Counting the bound states of a sum of exponentials

A particle in three dimensions has H = −∇² + V with V = −4e^(−r) − 16e^(−3r) (ħ²/2m = 1). How many levels E₀ < E₁ < … lie below the continuum among s states? Also enclose the highest of them.

Bounds are rounded outwards (lower ones down, upper ones up). Gaps and percentages come from the rounded numbers as printed.

All levels below are those among s states. On u = rψ, with u(0) = 0, H acts as −u″ + Vu. Put z = 1 − e^(−r) ∈ (0, 1), so that z′ = 1 − z and V = −20 + 52z − 48z² + 16z³. The continuum starts at 0, which is also the min–max value of any level that doesn't exist.

The Hulthén potential V₀ = −4/z has levels eₙ = −(4 + (n + 1)²)²/(2n + 2)² while (n + 1)² < 4, and a continuum from −4. Since
  z(V − V₀ − 4) = 4 − 24z + 52z² − 48z³ + 16z⁴ = 16(1 − z)²(z − 1/2)² ≥ 0
min–max gives E₁ ≥ −4 + 4 = 0. So there is at most one level among s states.

Take u = (1 + 2z)φ with φ = z e^(−3r/2), so that u′/φ = 1/z + 3/2 − 7z. Averaging over the normalized φ², ⟨zⁿ⁺¹⟩/⟨zⁿ⟩ = (n + 3)/(n + 6), so ⟨1/z²⟩ = 10, ⟨1/z⟩ = 5/2, ⟨z⟩ = 1/2, ⟨z²⟩ = 2/7, ⟨z³⟩ = 5/28, ⟨z⁴⟩ = 5/42 and ⟨z⁵⟩ = 1/12. Then
  norm = ⟨1 + 4z + 4z²⟩ = 1 + 2 + 8/7 = 29/7
  kinetic = ⟨1/z² + 3/z − 47/4 − 21z + 49z²⟩ = 10 + 15/2 − 47/4 − 21/2 + 14 = 37/4
  potential = ⟨−20 − 28z + 80z² + 32z³ − 128z⁴ + 64z⁵⟩ = −20 − 14 + 160/7 + 40/7 − 320/21 + 16/3 = −46/3
and E₀ ≤ (37/4 − 46/3)/(29/7) = −511/348 < −1.468. That is below 0, so the count among s states is exactly one.

For real W(r), integrating ‖u′ + Wu‖² by parts gives H = A†A + U, with A = d/dr + W and U = V + W′ − W² (it is enough to treat u that vanish near r = 0). As A†A ≥ 0, E₀ ≥ inf U, and a number lies under U if the difference can be written with no negative term. With W = a/z + b, U = −(a² + a)/z² + (a − 2ab)/z − b² − 20 + 52z − 48z² + 16z³, and inf U is largest near a = −1.00 and b = 2.32. For W = 5/2 − 1/z,
  W′ = 1/z² − 1/z and W² = 1/z² − 5/z + 25/4
  U = 4/z − 105/4 + 52z − 48z² + 16z³
  z(U + 9/4) = 4 − 24z + 52z² − 48z³ + 16z⁴ = 16(1 − z)²(z − 1/2)² ≥ 0
so E₀ ≥ −9/4 = −2.25.

So −2.250 ≤ E₀ ≤ −1.468, a gap of 53% of its binding energy. Numerically (uncertified) E₀ ≈ −1.4768. On the same scale the lower bound misses it by 52%, and the upper by 0.60%.